Band minimum with Rashba spin–orbit coupling, in a hexagonal lattice with plane group p3

A spin-½ particle in the infinite plane has H = p² + p₁σy − p₂σx + V, where p₁ and p₂ are the components of −i∇ along ∇x and across it (on the side of ∇y), and

V = 0.3 C₁ + 0.2 C₂ − 0.1 C₃ − 0.1 C₄
C₁ = cos x + cos y + cos(x − y)
C₂ = sin x − sin y − sin(x − y)
C₃ = sin(2x − y) − sin(x − 2y) − sin(x + y)
C₄ = sin 2x − sin 2y − sin(2x − 2y)

The coordinates are the phases bᵢ·r of the cell's reciprocal basis, so ∇² = ∂x² + ∂x∂y + ∂y², with energies in units of ħ²b₁²/2m. Reciprocal vectors G = (h, j) have integer entries, and |G|² = h² + hj + j². Bound its least energy E₁ over all Bloch vectors.

Bounds are rounded outwards (lower ones down, upper ones up), and squared distances are rounded up. Percentages come from the printed numbers.

Term by term V ≥ −(0.3×3 + 0.2×3 + 0.1×3 + 0.1×3) = −2.1, and subdividing the cell proves V ≥ v = −1.23. First bound E₀, the least energy of p² + V, whose eigenfunction is positive and so fully symmetric.

function | t = p² | mean square
f₁ = 1 | 0 | 1
f₂ = cos x + cos y + cos(x − y) | 1 | 3/2
f₃ = sin x − sin y − sin(x − y) | 1 | 3/2
f₄ = cos(2x − y) + cos(x − 2y) + cos(x + y) | 3 | 3/2
f₅ = sin(2x − y) − sin(x − 2y) − sin(x + y) | 3 | 3/2
f₆ = cos 2x + cos 2y + cos(2x − 2y) | 4 | 3/2
f₇ = sin 2x − sin 2y − sin(2x − 2y) | 4 | 3/2
f₈ = sin(3x − y) − sin(2x − 3y) − sin(x + 2y) | 7 | 3/2
f₉ = sin(3x − 2y) − sin(2x + y) − sin(x − 3y) | 7 | 3/2
f₁₀ = sin 3x − sin 3y − sin(3x − 3y) | 9 | 3/2

C₁f₁ = f₂
C₂f₁ = f₃
C₃f₁ = f₅
C₄f₁ = f₇
Vf₁ = 0.3 f₂ + 0.2 f₃ − 0.1 f₅ − 0.1 f₇
C₁f₂ = (3/2) f₁ + f₂ + f₄ + (1/2) f₆
C₂f₂ = −f₃ + (1/2) f₇
C₃f₂ = (1/2) f₈ + (1/2) f₉
C₄f₂ = (1/2) f₃ + (1/2) f₈ − (1/2) f₉ + (1/2) f₁₀
Vf₂ = 0.45 f₁ + 0.3 f₂ − 0.25 f₃ + 0.3 f₄ + 0.15 f₆ + 0.1 f₇ − 0.1 f₈ − 0.05 f₁₀

Orthogonal to f₁ and f₂, p² + V ≥ t + v ≥ 1 − 1.23 = −0.23. So E = −0.49 is a lower bound if the Schur complement of p² + V − E on f₁ and f₂ is nonnegative. Each other function lowers that by at most the product of its couplings over t + v − E, which leaves [[a, b], [b, c]], with
a = 0.49 − 0.06/0.26 − 0.015/2.26 − 0.015/3.26 ≥ 0.2479
c = 2.685 − 0.09375/0.26 − 0.135/2.26 − 0.04875/3.26 − 0.015/6.26 − 0.00375/8.26 ≥ 2.2468
|b| = |0.45 + 0.075/0.26 + 0.015/3.26| ≤ 0.7431
As a > 0 and ac ≥ b², E₀ ≥ −0.49. From above, f₁ + u f₂ has energy (0.9 u + 1.95 u²)/(1 + 1.5 u²), and u = −0.21 gives E₀ ≤ −0.096. More functions give −0.2237 ≤ E₀ ≤ −0.2236.

Without V the least energy is min [p² − |p|] = −0.25, so E₁ ≥ −1.480. Multiplying the minimizing spinor plane wave by that eigenfunction gives E₁ ≤ E₀ − 0.25 ≤ −0.473. Completing squares, H = (p₁ + 0.5σy)² + (p₂ − 0.5σx)² − 0.5 + V. A gauge field, even a matrix one, can't bring the kinetic energy below that of the spinor's modulus, so this diamagnetic inequality gives E₁ ≥ E₀ − 0.5 ≥ −0.724. Or give a share s of p² to the spin terms and the rest to V, and add the two parts' least energies. These rows include the best of s = 0.1, 0.2, …, 0.9:

s | spin part ≥ | lattice part ≥ | E₁ ≥
0.4 | −0.625 | −0.358 | −0.983
0.6 | −0.417 | −0.478 | −0.895
0.8 | −0.313 | −0.667 | −0.980

V's symmetries, with the spin turned to match, and time reversal leave 1/6 of the zone, a triangle with corners Γ = (0, 0), K′ = (2/3, −1/3) and K = (1/3, 1/3). Keep 146 spinor waves, and use H ≥ p² − |p| − 1.23 on the rest, with |p| ≥ |G| − max |k|, in a Schur complement at energy 0.4, to get a lower matrix. Cut the domain into cells, and let μ be the lower matrix's least eigenvalue at k, which is at most the lowest band there. For any point c, μ − |k − c|² is concave in k, so its least value at the corners bounds the whole cell. With rounded entries, eight triangles give E₁ ≥ −0.613:

corners | μ there | c | squared distance to c | least difference
Γ, (1/3, −1/6), (1/6, 1/6) | −0.540, −0.573, −0.573 | (0.23, 0) | 0.053, 0.022, 0.022 | −0.595
(1/6, 1/6), (1/3, −1/6), (1/3, 1/12) | −0.573, −0.573, −0.583 | (0.29, 0) | 0.023, 0.023, 0.013 | −0.596
(1/6, 1/6), (1/3, 1/12), K | −0.573, −0.583, −0.597 | (0.29, 0.26) | 0.036, 0.026, 0.011 | −0.609
(1/3, −1/6), (1/2, −1/4), (1/2, 0) | −0.573, −0.591, −0.585 | (0.49, −0.13) | 0.032, 0.014, 0.019 | −0.605
(1/3, −1/6), (1/2, 0), (1/3, 1/12) | −0.573, −0.585, −0.583 | (0.42, −0.07) | 0.026, 0.017, 0.018 | −0.602
(1/3, 1/12), (5/12, 1/6), K | −0.583, −0.592, −0.597 | (0.33, 0.24) | 0.025, 0.007, 0.010 | −0.608
(1/3, 1/12), (1/2, 0), (5/12, 1/6) | −0.583, −0.585, −0.592 | (0.42, 0.11) | 0.011, 0.010, 0.004 | −0.596
(1/2, −1/4), K′, (1/2, 0) | −0.591, −0.597, −0.585 | (0.6, −0.19) | 0.020, 0.016, 0.028 | −0.613

Ritz's value at K′ gives E₁ ≤ −0.596540. The slack is the distance to the best upper bound, as a share of E₀ − E₁ ≈ 0.373. Now bisect the worst cell repeatedly, each half keeping its parent's bound if that is better. Here the corner values and distances aren't rounded.

method | E₁ ≥ | slack | time
diamagnetic | −0.724 | 34% | –
sharing, s = 0.6 | −0.895 | 80% | –
one triangle | −0.692 | 26% | 21 ms
eight triangles | −0.612 | 4.1% | 0.2 s
30 triangles | −0.59707 | 0.14% | 1.0 s
120 triangles | −0.596542 | 0.00054% | 3.6 s

So −0.596542 ≤ E₁ ≤ −0.596540. At Γ the band is at least −0.540, so the minimum isn't there. The spin terms gain between 1.49 and 1.50 times what they do without V. At other couplings:

spin–orbit terms times | E₀ − E₁ | without V | a near-best k
0.5 | [0.090, 0.091] | 0.063 | (0.31, −0.16)
1 | [0.372, 0.373] | 0.250 | (0.67, −0.33)
1.5 | [0.770, 0.771] | 0.563 | (0.16, 0.13)